Using the spin of an open shell in a 2-RDM bound: 6 electrons in 6 orbitals of Cr(CH₂)H⁺

Cr(CH₂)H⁺, bent to 120°. Its heavy atoms lie in the xy plane. Bond lengths in Å: Cr–C 1.82. We keep 6 electrons in 6 localized ROHF/def2-SVP orbitals of the triplet, and freeze the other 26. Filled in the mean field: 1 = σ(Cr–C), 2 = dxy(Cr). Half filled: 3 = dz²(Cr), 4 = dyz(Cr). Empty: 5 = p(C), 6 = σ*(Cr–C).

H = Σ h_pq E_pq + ½ Σ (pq|rs)(E_pq E_rs − δ_qr E_ps), where E_pq = a_p†a_q + b_p†b_q, and a and b annihilate up and down electrons. Our bounds are for this finite model, defined by these rounded integrals, with h_pq = h_qp, (pq|rs) = (qp|rs) = (rs|pq) and all others zero. Repulsion integrals under 5 were replaced by their mean field. All energies are in millihartree.
h11 = −3073, h22 = −3488, h33 = −3552, h44 = −3644, h55 = −2371, h66 = −3390, h13 = 63, h15 = 34, h16 = −344, h23 = 36, h25 = −341, h35 = −31, h36 = 43, h56 = 32
(11|11) = 643, (11|22) = 414, (11|33) = 376, (11|44) = 403, (11|55) = 502, (11|66) = 414, (22|22) = 669, (22|33) = 655, (22|44) = 675, (22|55) = 350, (22|66) = 647, (33|33) = 773, (33|44) = 735, (33|55) = 314, (33|66) = 663, (44|44) = 806, (44|55) = 327, (44|66) = 697, (55|55) = 546, (55|66) = 340, (66|66) = 691
(12|12) = 19, (14|14) = 8, (15|15) = 43, (16|16) = 55, (23|23) = 28, (24|24) = 27, (25|25) = 71, (26|26) = 16, (34|34) = 28, (35|35) = 6, (36|36) = 30, (46|46) = 23, (56|56) = 8
(11|15) = −5, (11|16) = −48, (11|23) = 5, (11|25) = −35, (11|35) = −11, (11|36) = −9, (11|56) = −8, (22|13) = −15, (22|15) = −8, (22|16) = 91, (22|23) = −14, (22|25) = 125, (22|35) = 14, (33|13) = −18, (33|15) = −6, (33|16) = 104, (33|23) = −17, (33|25) = 135, (33|35) = 23, (33|36) = −7, (44|13) = −21, (44|15) = −7, (44|16) = 114, (44|23) = −15, (44|25) = 138, (44|35) = 20, (44|36) = −22, (55|15) = −6, (55|16) = −51, (55|23) = 5, (55|25) = −60, (55|35) = −16, (55|56) = −6, (66|13) = −17, (66|15) = −6, (66|16) = 104, (66|23) = −11, (66|25) = 123, (66|35) = 16, (66|36) = −5
(12|15) = −21, (12|23) = −7, (12|56) = 9, (13|16) = −6, (13|25) = −6, (13|36) = 6, (14|34) = 5, (14|46) = 8, (15|26) = 7, (15|56) = −14, (16|23) = −5, (16|25) = 54, (16|35) = 9, (23|25) = −6, (23|35) = 9, (24|45) = 9, (25|35) = 12, (34|46) = 9

How cheaply can we narrow the window on the energy E of the lowest triplet, and how much comes from its spin alone? The variational 2-RDM (two-electron reduced density matrix) lower bound, or bootstrap, is a semidefinite program. Its unknowns are the one- and two-body moments (expectation values), and it minimizes ⟨H⟩ under conditions that the true state meets. The moments that it finds, the minimizer, need not be those of any state. They can be taken real, and averaged over spin rotations and the changes of orbitals' signs that leave H unchanged. For an open shell, averaging over rotations makes the program smaller but the bound weaker. We start with the sum rules ⟨N⟩ = 6, ⟨E_pq N⟩ = 6⟨E_pq⟩ and ⟨S²⟩ = 2, and with ⟨O†O⟩ ≥ 0 for every O that removes two electrons (the P condition), adds two (Q) or moves one (G). Our plan from the start is to take the state with Sz = S in place of the average over rotations. In the first step we compare that with some cheap conditions, and then we set a target for the gap. At each later step we try further conditions, going on to larger ones, up to a limit, if none gains much. We shortlist them by their results, and from that list keep the cheapest that meets the target, or else the cheapest that gains at least half as much as the best.

For orbital 1, say, α1 = a1†a1, β1 = b1†b1, α1′ = 1 − α1, n1 = E11, m1 = 2 − n1, q1 = n1 − 1, S1 is its spin, and z1, s1 and d1 project on zero, single and double occupation. A configuration lists the number of electrons in each orbital. The upper bound comes from a trial state, here the lowest triplet eigenvector, at −12585.26. Its main configurations, with their weights rounded down, are 221100 69.8%, 111111 12.4%, 211110 10.0%, 121101 3.8%, 201120 1.1%, 212100 0.91%. Numbers are computed in floating point unless they are called proved. Proved bounds are rounded outwards. Unproved energies and gains can be off by 1 in their last digit, as we round them so that they add up. Working uses the printed numbers, an expectation value given without working uses the unrounded moments, and a 0 may be a small number rounded.

Step 1. P, Q and G give −12607.27, which leaves a gap of 22.01. We show a few of the moments, rounded, in units of 10⁻³. We mostly pick ones that differ a lot from the trial state's, or that a test below depends on.
moment | meaning | trial state | minimizer
m2 | holes in dxy(Cr) | 278 | 382
m1n6 | holes in σ(Cr–C) times electrons in σ*(Cr–C) | 183 | 242
m2n5 | holes in dxy(Cr) times electrons in p(C) | 289 | 377
S2·S5 | spin correlation of dxy(Cr) and p(C) | −111 | −140
S4·S5 | spin correlation of dyz(Cr) and p(C) | −75 | −122
S4·S6 | spin correlation of dyz(Cr) and σ*(Cr–C) | 29 | 58
E52 | an electron from dxy(Cr) to p(C) | −331 | −350
Against the trial state, the minimizer changes the terms of H that move no electrons by +14.2. Among the others, it saves most on moving an electron from dxy(Cr) to p(C) (−18.9), then two electrons from σ(Cr–C) and dxy(Cr) to p(C) and σ*(Cr–C) (−11.2).

In this step we search separately for inequalities that involve the total spin, and reserve up to two numbered tests for them, even if other kinds of test promise more. To find the other numbered tests, we scan thousands of simple inequalities at the minimizer, and pick a few that it breaks, favouring short ones with a large estimated gain. For contrast, we sometimes add one that it meets.

(1) While p(C) holds one electron, the other orbitals have spin ½ or 3/2, to make 1 in all. Then S5·S = ½(S² + S5² − (S − S5)²) is 1 or −½. So S5·S ≥ −½ s5.
⟨S5·S⟩ = ⟨¾ s5 + S1·S5 + S2·S5 + S3·S5 + S4·S5 + S5·S6⟩ = ¾(243) + 36 + (−140) + (−88) + (−122) + (−59) ≈ −191
⟨½ s5 + S5·S⟩ = ½(243) + (−191) = −69.5, which is impossible. The trial state gives 11.9. Mixing in 69.5/81.4 ≈ 85% of the trial state would repair it, so alone it can close at most that much of the gap.

Erdahl's T2 condition is ⟨O†O + OO†⟩ ≥ 0 for any sum O of products of a creator followed by two annihilators. The three-body terms cancel.
(2) This tests the spins and occupations of σ(Cr–C), dyz(Cr) and σ*(Cr–C) with the T2 operators u = E46a1 and v = E41a6, writing (u,v) for ⟨u†v + vu†⟩.
(u,u) = ⟨½ m1 + ½ n6 + ½ m1q4 − ½ m1n6 − ½ q4n6 − 2 S4·S6⟩ = ½(203) + ½(240) + ½(1) − ½(242) − ½(−5) − 2(58) = −12.5, which is already impossible
(v,v) = ⟨½ m1 + ½ n6 + ½ m1q4 − ½ m1n6 − ½ q4n6 − 2 S1·S4⟩ = ½(203) + ½(240) + ½(1) − ½(242) − ½(−5) − 2(−23) = 149.5
(u,v) = ⟨−¼ m1 − ¼ n6 − ¼ m1q4 + ¼ m1n6 + ¼ q4n6 + S1·S4 − S1·S6 + S4·S6⟩ = −¼(203) − ¼(240) − ¼(1) + ¼(242) + ¼(−5) + (−23) − (−118) + 58 ≈ 101
For O = 3u − v, (O,O) = 9(−12.5) + 149.5 − 6(101) = −569, which is impossible. The trial state gives 150. So alone it can close at most 569/719 ≈ 79% of the gap.

(3) X = m2 − n5, or 2 less the electrons in dxy(Cr) and p(C), takes integer values, so X² ≥ X.
⟨X⟩ = ⟨m2 − n5⟩ = 382 − 299 = 83
⟨X²⟩ = ⟨m2 + n5 + 2 z2 + 2 d5 − 2 m2n5⟩ = 382 + 299 + 2(36) + 2(28) − 2(377) = 55
⟨½X(X − 1)⟩ = ½(55) − ½(83) = −14, which is impossible. The trial state gives 10.2.

T1 is like T2, but for products of three annihilators. Three sets in braces give the orbitals for each of O's three factors. Doublet or quartet limits O to that spin. We can ask that a few orbitals have a positive reduced density matrix, with only the electron numbers and spins that the other orbitals can complete. Its higher moments are new unknowns, shared with any other condition on those orbitals.
A condition's cost is its number of Lagrange multipliers: one for an equation or inequality, and r(r + 1)/2 for each spin block with r rows, which makes 2034 for P, Q and G. Its least eigenvalue is that of its matrix at the current minimizer, in the moments' units, with a row for each distinct product of operators. Its gain is the rise in the bound when we add it and solve again. A density matrix has a row for each allowed state. Higher moments are chosen to make the least eigenvalue as large as possible, even where kept conditions share them.
Instead of averaging over rotations, we can take the member |ψ⟩ of the multiplet with Sz = S. Its up and down moments are then separate unknowns, the sum rules say that N↑ − 4, N↓ − 2 and S₊ = Σ a_p†b_p annihilate it, and each block has one change in Sz instead of one spin.
To search for good orbitals for a type of condition, we estimate the gains of many choices, solve with up to three of the most promising, and list the best. Other candidates may just take the orbitals of a numbered test. In all we solve with 13 conditions, and list 9.
condition | cost | least eigenvalue | gain
(1) alone | 1 | – | 0.36
(2) alone | 1 | – | 0.50
(1) for every choice of orbitals | 6 | – | 0.53
density matrix of {2,5} | 15 | −1.7 | 0.14
density matrix of {1,4,6} | 103 | −3.4 | 1.56
T1 on {5}{1,2,3,6}{1,2,5,6} | 211 | −28 | 5.91
doublet T1 on {5,6}{1,3,6}{1,2,3,4,5} | 820 | −29 | 8.76
T2 on {1,6}†{2,3,5}{2,3,4,6} | 991 | −33 | 4.15
P, Q and G for Sz = S | 5772 | – | 13.05
Taking Sz = S gains most in this table, but we put a low cap on the others' cost. Adding all of T1 instead would gain 14.84 at a cost of 2695. As planned, we take Sz = S from now on, and the gap falls to 8.96. We set a target of 0.7.

Step 2. The unit is now 10⁻⁴.
moment | meaning | trial state | minimizer
m2 | holes in dxy(Cr) | 2778 | 3139
n5n6 | electrons in p(C) times electrons in σ*(Cr–C) | 1363 | 1700
α2 − β2 | spin density of dxy(Cr) | 1672 | 1861
α5 − β5 | spin density of p(C) | −1019 | −1193
E52 | an electron from dxy(Cr) to p(C) | −3309 | −3344

The negative eigenvalues of the whole T1 matrix, over spin orbitals, add up to −2791 in those units, with most weight on products of the orbitals 125 (10%), 155 (9%), 156 (8%) and 236 (5%). Those of T2 add up to −11385, led by 2†15 (6%), 5†26 (4%), 5†25 (4%) and 6†25 (3%).

(4) The spin of p(C) can't pair fully with dxy(Cr), dz²(Cr) and dyz(Cr) at once. They have spin j ≤ 3/2, and its product with a spin ½ is at least −(j + 1)/2. So S5·(S2 + S3 + S4) ≥ −(5/4) s5.
⟨(5/4) s5 + S2·S5 + S3·S5 + S4·S5⟩ = (5/4)(2432) + (−1289) + (−839) + (−825) = 87, so it holds. The trial state gives 228.

(5) This tests the amplitude for moving an electron from dxy(Cr) to p(C) with the T2 operators u = b6†b2a5, v = b6†a5b5 and w = b1†a2b2.
(u,u) = ⟨β2α5β6′ + β2′α5′β6⟩ = ⟨α5 − β2′α5 + β2′β6 − α5β6⟩ = 848 − 450 + 361 − 295 = 464
(v,v) = ⟨α5β5β6′ + α5′β5′β6⟩ = ⟨β6 + α5β5 − α5β6 − β5β6⟩ = 594 + 229 − 295 − 240 = 288
(w,w) = ⟨β1′α2β2 + β1α2′β2′⟩ = ⟨β1′ − β1′α2′ − β1′β2′ + α2′β2′⟩ = 632 − 272 − 349 + 237 = 248
(u,v) = ⟨−b5†b2α5 + b5†b2β6⟩ = −254 + (−158) = −412
(u,w) = ⟨a2†b6†b1a5⟩ = 167
(v,w) = 0
For O = 2u + 2v − w, (O,O) = 4(464) + 4(288) + 248 + 8(−412) − 4(167) − 4(0) = −708, which is impossible. The trial state gives 794.

Spin-resolved P, Q and G count only the part of O|ψ⟩ whose spin equals its Sz = M ≥ 0. With O′ = [S₊, O] and O″ = [S₊, O′], its squared norm is ⟨O†O⟩ − ⟨O′†O′⟩/(2M + 2) + ⟨O″†O″⟩/(2(2M + 2)(2M + 3)).
(6) O = a2a5 leads to M = 0, and has O′ = a5b2 + b5a2 and O″ = −2 b5b2.
⟨O†O⟩ = ⟨α5 − α2′α5⟩ = 848 − 625 = 223
⟨O′†O′⟩ = ⟨α5 + β5 − β2′α5 − α2′β5 − 2 a2†b5†b2a5⟩ = 848 + 2041 − 450 − 222 − 2(794) = 629
⟨O″†O″⟩ = ⟨4 β5 − 4 β2′β5⟩ = 4(2041) − 4(2026) = 60
So the part with that spin has a squared norm proportional to 12⟨O†O⟩ − 6⟨O′†O′⟩ + ⟨O″†O″⟩ = 12(223) − 6(629) + 60 = −1038, which is impossible. The trial state gives 233. So alone it can close at most 1038/1271 ≈ 82% of the gap.

Braces limit O to some orbitals.
We solve with 13 conditions, and list 10.
condition | cost | least eigenvalue | gain
(6) alone | 1 | – | 0.20
(4) alone | 1 | – | 0.00
(5) with any coefficients | 6 | −81 | 0.18
T2 on {1,6}†{2,5}{2,5} | 116 | −147 | 0.46
T2 on {1,4} | 116 | −42 | 0.05
T1 on {5,6}{1,5,6}{2,5,6} | 362 | −199 | 3.08
T2 on {2,5}†{1,6}{2,5} | 672 | −160 | 0.82
spin-resolved Q | 906 | −186 | 0.72
spin-resolved P | 906 | −181 | 0.65
spin-resolved G | 3960 | −282 | 1.69
We keep T1 on {5,6}{1,5,6}{2,5,6}, and the gap falls to 5.88.

Step 3.
moment | meaning | trial state | minimizer
m2 | holes in dxy(Cr) | 2778 | 3041
α2 − β2 | spin density of dxy(Cr) | 1672 | 1810
α6 − β6 | spin density of σ*(Cr–C) | 704 | 885
S1·S3 | spin correlation of σ(Cr–C) and dz²(Cr) | −393 | −517
E52 | an electron from dxy(Cr) to p(C) | −3309 | −3471

The negative eigenvalues of T1 add up to −1825, led by 125 (8%), 236 (5%), 126 (5%) and 156 (5%). Those of T2 add up to −7878, led by 5†25 (3%), 6†15 (3%), 2†15 (3%) and 2†16 (3%).

(7) O = b1†a6 − b5†a5 leads to M = 0, and has O′ = a1†a6 − b1†b6 − a5†a5 + b5†b5 and O″ = −2 a1†b6 + 2 a5†b5.
⟨O†O⟩ = ⟨α5 + β1′α6 − α5β5 + 2 a6†b5†b1a5⟩ = 835 + 170 − 228 + 2(78) = 933
⟨O′†O′⟩ = ⟨α5 + β5 + α1′α6 − 2 a1†b6†b1a6 + β1′β6 − 2 α5β5 − 2 a6†a1α5 + 2 a6†a1β5 + 2 b6†b1α5 − 2 b6†b1β5⟩ = 835 + 1957 + 1306 − 2(725) + 540 − 2(228) − 2(204) + 2(796) + 2(216) − 2(380) = 3588
⟨O″†O″⟩ = ⟨4 β5 + 4 α1′β6 − 4 α5β5 + 8 a5†b6†b5a1⟩ = 4(1957) + 4(72) − 4(228) + 8(172) = 8580
So the part with that spin has a squared norm proportional to 12⟨O†O⟩ − 6⟨O′†O′⟩ + ⟨O″†O″⟩ = 12(933) − 6(3588) + 8580 = −1752, which is impossible. The trial state gives 743. So alone it can close at most 1752/2495 ≈ 70% of the gap.

We solve with 15 conditions, and list 10.
condition | cost | least eigenvalue | gain
(7) alone | 1 | – | 0.06
T2 on {1,4} | 116 | −18 | 0.01
density matrix of {1,2,5} | 205 | – | 0.43
T1 on {1,6}{1,2,5}{2,5,6} | 526 | −97 | 1.28
T1 on {1,2,5,6} | 620 | −99 | 1.35
T2 on {1,6}†{2,3,5}{2,3,5} | 642 | −56 | 0.13
spin-resolved Q | 906 | −107 | 0.26
spin-resolved P | 906 | −115 | 0.28
T2 on {3,5}†{2,5,6}{1,2,5,6} | 1962 | −57 | 0.19
spin-resolved G | 3960 | −232 | 1.02
We keep T1 on {1,6}{1,2,5}{2,5,6}, and the gap falls to 4.60.

Step 4.
moment | meaning | trial state | minimizer
m2 | holes in dxy(Cr) | 2778 | 3014
α2 − β2 | spin density of dxy(Cr) | 1672 | 1806
α6 − β6 | spin density of σ*(Cr–C) | 704 | 901
S1·S3 | spin correlation of σ(Cr–C) and dz²(Cr) | −393 | −505
E61E52 | electrons from σ(Cr–C) to σ*(Cr–C) and from dxy(Cr) to p(C) | −4965 | −5342
Against the trial state, the minimizer changes the terms of H that move no electrons by +7.1. Among the others, it saves most on moving two electrons from σ(Cr–C) and dxy(Cr) to p(C) and σ*(Cr–C) (−3.8), then an electron from dxy(Cr) to p(C) (−3.6), then an electron from σ(Cr–C) to σ*(Cr–C) (−2.3).

The negative eigenvalues of T1 add up to −1388, led by 236 (7%), 125 (6%), 135 (6%) and 336 (6%). Those of T2 add up to −5791, led by 5†25 (3%), 2†15 (3%), 1†16 (2%) and 6†15 (2%).

T2′ extends T2 by letting each of its two squares add its own single annihilators, on any of the same orbitals, to O.
We solve with 14 conditions, and list 10.
condition | cost | least eigenvalue | gain
T2 on {1,2,3,5}†{2,3}{2,3} | 440 | −41 | 0.05
T1 on {1,2,5,6} | 620 | −12 | 0.07
density matrices of {1,2,3}, {1,3,5}, {1,3,6} and {2,3,6} | 820 | – | 0.33
spin-resolved P | 906 | −73 | 0.27
spin-resolved Q | 906 | −67 | 0.21
T2 on {1,2,3} | 1422 | −33 | 0.03
T1 on {1,5}{1,2,6}{2,3,5,6} | 1572 | −83 | 1.22
T1 on {1,2,3,5,6} | 2660 | −95 | 1.67
spin-resolved G | 3960 | −165 | 0.80
T2′ on {1,2,3,5,6}†{3,5}{2,3,5} | 4530 | −56 | 0.24
The last addition has cut the gain of T1 on {1,2,5,6} from 1.35 to 0.07. We keep T1 on {1,5}{1,2,6}{2,3,5,6}, and the gap falls to 3.38.

Step 5.
moment | meaning | trial state | minimizer
n6 | electrons in σ*(Cr–C) | 1853 | 2044
α1 − β1 | spin density of σ(Cr–C) | −592 | −692
α6 − β6 | spin density of σ*(Cr–C) | 704 | 882
S1·S3 | spin correlation of σ(Cr–C) and dz²(Cr) | −393 | −497
E52 | an electron from dxy(Cr) to p(C) | −3309 | −3461

The negative eigenvalues of T1 add up to −605, led by 445 (5%), 446 (5%), 236 (5%) and 233 (5%). Those of T2 add up to −2700, led by 5†25 (4%), 1†16 (3%), 2†15 (3%) and 5†26 (3%).

We solve with 15 conditions, and list 11.
condition | cost | least eigenvalue | gain
density matrix of {1,4,6} | 205 | – | 0.05
spin-resolved Q | 906 | −27 | 0.09
spin-resolved P | 906 | −51 | 0.18
T2 on {1,2,3,5,6}†{3}{1,2,3} | 1370 | −15 | 0.02
T2 on {2,3,4} | 1422 | −8.8 | 0.02
T1 on {1,2,3,5,6} | 2660 | −33 | 0.45
spin-resolved G | 3960 | −91 | 0.52
all of T1 | 8610 | −38 | 0.76
T2′ on {1,2,5,6} | 9912 | −61 | 1.00
T2 on {1,2,3,5,6}†{2,3,5}{2,3,5,6} | 12060 | −33 | 0.24
T2 on {1,2,3,5,6}†{1,2,3,5}{2,3,5,6} | 29940 | −51 | 1.19
We keep all of T1, and the gap falls to 2.62.

Step 6.
moment | meaning | trial state | minimizer
α1 − β1 | spin density of σ(Cr–C) | −592 | −670
α6 − β6 | spin density of σ*(Cr–C) | 704 | 821
S1·S3 | spin correlation of σ(Cr–C) and dz²(Cr) | −393 | −466
S2·S5 | spin correlation of dxy(Cr) and p(C) | −1108 | −1199
E52 | an electron from dxy(Cr) to p(C) | −3309 | −3470

The negative eigenvalues of T2 add up to −704, led by 5†25 (10%), 1†16 (8%), 6†16 (5%) and 2†25 (5%).

(8) O = 15 b1†a6 − b6†a1 leads to M = 0, and has O′ = 15 a1†a6 − 15 b1†b6 − a6†a1 + b6†b1 and O″ = −30 a1†b6 + 2 a6†b1.
⟨O†O⟩ = ⟨1 − α1′ − β6 + 225 β1′α6 + α1′β6 + 30 a6†b6†b1a1⟩ = 20354
⟨O′†O′⟩ = ⟨2 − α1′ − β1′ − α6 − β6 + 226 α1′α6 − 452 a1†b6†b1a6 + 226 β1′β6 + 60 a6†b6†b1a1⟩ = 54033
⟨O″†O″⟩ = ⟨4 − 4 β1′ − 4 α6 + 4 β1′α6 + 900 α1′β6 + 120 a6†b6†b1a1⟩ = 33915
So the part with that spin has a squared norm proportional to 12⟨O†O⟩ − 6⟨O′†O′⟩ + ⟨O″†O″⟩ = 12(20354) − 6(54033) + 33915 = −46035, which is impossible. The trial state gives 13256.

condition | cost | least eigenvalue | gain
spin-resolved Q | 906 | −18 | 0.09
spin-resolved P | 906 | −31 | 0.14
spin-resolved G | 3960 | −65 | 0.44
T2 on {1,2,5,6} | 8432 | −28 | 0.39
T2 on {1,2,5,6}†{1,2,3,5,6}{1,2,3,5,6} | 21380 | −36 | 0.80
T2 on {1,2,3,5,6}†{1,2,3,5}{2,3,5,6} | 29940 | −38 | 0.87
T2′ on {1,2,3,5,6} | 36960 | −76 | 1.75
T2 on {1,2,3,4,5,6}†{1,2,5}{1,2,3,4,5,6} | 60246 | −49 | 1.75
T2′ on {1,2,3,4,5,6}†{1,2,5}{2,3,4,5,6} | 63096 | −88 | 1.80
We keep T2′ on {1,2,3,5,6}, and the gap falls to 0.87.

We stop here, at our limit of six steps.

The bound falls short of the target. All three spin-resolved conditions, in place of our additions, would leave 7.13. Leaving out each addition in turn would lose 0.00, 0.00, 0.00, 0.10 and 1.75. For comparison, P, Q and G for Sz = S would leave 2.62 with all of T1 at a cost of 8610, or 0.44 with all of T2′ at a cost of 109632.

For the conditions that we kept, the Lagrange multipliers write H as a constant plus terms with nonnegative expectation values (a sum-of-squares certificate, too long to print). Rounding them and the trial state, checking in exact arithmetic and rounding the result outwards proves −12586.14 ≤ E ≤ −12585.26.
Evaluating the certificate in the trial state shows where the remaining gap is, rounded so as to add up: 0.01 in P, 0.06 in Q, 0.42 in G, 0.04 in all of T1 and 0.34 in T2′ on {1,2,3,5,6}. The other conditions have under 0.01 each.